Casimir bounds for a Heisenberg magnet on an infinite decorated chain of three sites per cell

Site i has spin sᵢ and spin vector Sᵢ (ħ = 1). H is the sum of h over all shifts of the site numbers by multiples of 3. Enclose the ground-state energy per cell, e₀, for
  (a) h = 3S₁·S₃ + 2S₂·S₃ + 3S₂·S₄ + 2S₂·S₆ + S₃·S₄ + S₃·S₅, with all spins 1/2
  (b) h = S₁·S₃ + S₂·S₃ + S₂·S₄ + S₂·S₆ + S₃·S₄ + S₃·S₅, with spin 5/2 on sites 1 and 3; 1/2 on site 2
  (c) h = S₁·S₃ + S₂·S₃ + S₂·S₄ + 3S₂·S₆ + 3S₃·S₄ + S₃·S₅, with spin 1 on sites 1 and 3; 1/2 on site 2

Bounds are rounded outwards (lower ones down, upper ones up). Percentages come from the rounded numbers as printed.

(a) Giving each term its own lowest eigenvalue, e₀ ≥ −9. Larger blocks can do better, and the addition of angular momenta solves some of them. Translates of a term count as the same term.

If the spins of two groups of sites add up to p ≥ q, the scalar product of their spin vectors is at least −q(p + 1). Allowing stars (a site with some of its neighbours), write h as the sum of the left sides in
  2S₄·(S₂ + S₆) ≥ −2·(1/2)·2 = −2
  S₂·(S₃ + S₄ + S₆) ≥ −(1/2)·(5/2) = −5/4
  S₆·(S₂ + S₄ + S₅ + S₇ + S₈) ≥ −(1/2)·(7/2) = −7/4
The shared terms add up: 2 + 1 = 3 for S₂·S₄, S₁·S₃; 1 + 1 = 2 for S₂·S₃, S₂·S₆. So e₀ ≥ −5.

Over all pairs of a group with total spin S, Σ Sᵢ·Sⱼ = [S(S+1) − Σ sᵢ(sᵢ+1)]/2. Allowing fully connected groups, write h as the sum of the left sides in
  S₃·(S₁ + S₂ + S₅) ≥ −5/4
  S₂·S₃ + S₂·S₄ + S₃·S₄ ≥ (3/4 − 3·(3/4))/2 = −3/4
  2[S₂·S₄ + S₂·S₆ + S₄·S₆] ≥ 2(3/4 − 3·(3/4))/2 = −3/2
Here 1 + 2 = 3 for S₁·S₃, S₂·S₄; 1 + 1 = 2 for S₂·S₃. So e₀ ≥ −7/2 = −3.5. Allowing bipartite blocks (two groups with every bond between them) gains nothing.

For an upper bound, take the state, repeated every six sites, with
  the singlets S₂·S₃ = S₄·S₆ = S₅·S₇ = −3/4
A bond between separate factors of the state gives ⟨Sᵢᶻ⟩⟨Sⱼᶻ⟩. Two cells give e₀ ≤ [2·(−3/4) + 3·(−3/4) + 3·(−3/4)]/2 = −3.

Hence −3.5 ≤ e₀ ≤ −3, a gap of 17% of the trial energy's depth below the spectrum's mean (at 0). A ring of 12 sites gives −3.134 (uncertified).

(b) Term by term, e₀ ≥ −49/2.

Allowing stars, write h as the sum of the left sides in
  (1/2)S₄·(S₂ + S₃ + S₆) ≥ −(1/2)·(5/2)·(13/2) = −65/8
  (1/2)S₅·(S₃ + S₆ + S₇ + S₉) ≥ −(1/2)·(1/2)·11 = −11/4
  (1/2)S₆·(S₂ + S₄ + S₅ + S₇ + S₈) ≥ −(1/2)·(5/2)·(15/2) = −75/8
Here 1/2 + 1/2 = 1 for S₂·S₄, S₃·S₄, S₁·S₃, S₃·S₅, S₂·S₃, S₂·S₆. So e₀ ≥ −81/4 = −20.25.

Allowing fully connected groups, write h as the sum of the left sides in
  (1/2)S₅·S₃ ≥ −(1/2)·(1/2)·(7/2) = −7/8
  (1/2)S₆·(S₂ + S₄ + S₅ + S₇ + S₈) ≥ −75/8
  (1/2)[S₂·S₃ + S₂·S₄ + S₃·S₄] ≥ (1/2)(3/4 − 3/4 − 2·(35/4))/2 = −35/8
  (1/2)[S₂·S₄ + S₂·S₆ + S₄·S₆] ≥ −35/8
Here 1/2 + 1/2 = 1 for S₃·S₅, S₂·S₆, S₁·S₃, S₂·S₃, S₃·S₄, S₂·S₄. So e₀ ≥ −19. Allowing bipartite blocks gains nothing.

For an upper bound, take the state, repeated every six sites, with
  S₆ and S₄ + S₅ + S₇ + S₈ (spin 6) coupled to spin 7/2 up, with scalar product −35/2 and ⟨S₄ᶻ⟩ = ⟨S₇ᶻ⟩ = 245/108, ⟨S₅ᶻ⟩ = ⟨S₈ᶻ⟩ = 49/108, ⟨S₆ᶻ⟩ = −35/18
  S₃ᶻ = −5/2
In a group of sites at its largest spin p, Sᵢ acts as sᵢ/p times the group's spin, and an inner bond gives sᵢsⱼ. The moments follow from a rule: if spins p and q are coupled to total spin S with Sᶻ = S, the first has the mean z component [S(S+1) + p(p+1) − q(q+1)]/(2S + 2). Two cells give e₀ ≤ [(245/108)·(−5/2) + (49/108)·(−5/2) + (49/108)·(245/108) + (49/108)·(−35/18) + (−5/2)·(245/108) + (−5/2)·(49/108) − 175/24 − 35/24 + 5/4 + (49/108)·(−5/2) − 175/24 − 35/24]/2 ≤ −15.4241.

Hence −19 ≤ e₀ ≤ −15.4241, a gap of 23% of the trial energy's depth below the spectrum's mean (at 0).

(c) Term by term, e₀ ≥ −14.

Allowing stars, write h as the sum of the left sides in
  (1/2)S₄·(S₂ + S₃) ≥ −(1/2)·1·(5/2) = −5/4
  (1/2)S₂·(S₄ + S₆) ≥ −(1/2)·(1/2)·3 = −3/4
  (3/2)S₆·(S₂ + S₇) ≥ −(3/2)·1·(5/2) = −15/4
  S₆·(S₂ + S₄ + S₅ + S₇ + S₈) ≥ −1·(9/2) = −9/2
Here 1/2 + 1/2 = 1 for S₂·S₄; 1/2 + 3/2 + 1 = 3 for S₃·S₄, S₂·S₆. So e₀ ≥ −41/4 = −10.25.

Allowing fully connected groups, write h as the sum of the left sides in
  (3/2)S₆·(S₂ + S₇) ≥ −15/4
  (1/2)S₆·(S₂ + S₇ + S₈) ≥ −(1/2)·1·3 = −3/2
  (1/2)S₆·(S₂ + S₄ + S₅ + S₇ + S₈) ≥ −(1/2)·1·(9/2) = −9/4
  (1/2)[S₂·S₃ + S₂·S₄ + S₃·S₄] ≥ (1/2)(3/4 − 3/4 − 2·2)/2 = −1
  (1/2)[S₂·S₄ + S₂·S₆ + S₄·S₆] ≥ −1
Here 3/2 + 1/2 + 1/2 + 1/2 = 3 for S₂·S₆, S₃·S₄; 1/2 + 1/2 = 1 for S₃·S₅, S₁·S₃, S₂·S₃, S₂·S₄. So e₀ ≥ −19/2 = −9.5. Allowing bipartite blocks gains nothing.

For an upper bound, take the state, repeated every three sites, with
  S₂ + S₇ (spin 3/2) and S₆ coupled to spin 1/2 up, with scalar product −5/2 and ⟨S₂ᶻ⟩ = 5/18, ⟨S₆ᶻ⟩ = −1/3, ⟨S₇ᶻ⟩ = 5/9
This gives ⟨h⟩ = (5/9)·(−1/3) + (5/18)·(−1/3) + (5/18)·(5/9) + 3·(−5/6) + 3·(−5/3) + (−1/3)·(5/18) = −625/81 ≤ −7.7160.

Hence −9.5 ≤ e₀ ≤ −7.7160, a gap of 23% of the trial energy's depth below the spectrum's mean (at 0). A ring of 9 sites gives −8.295.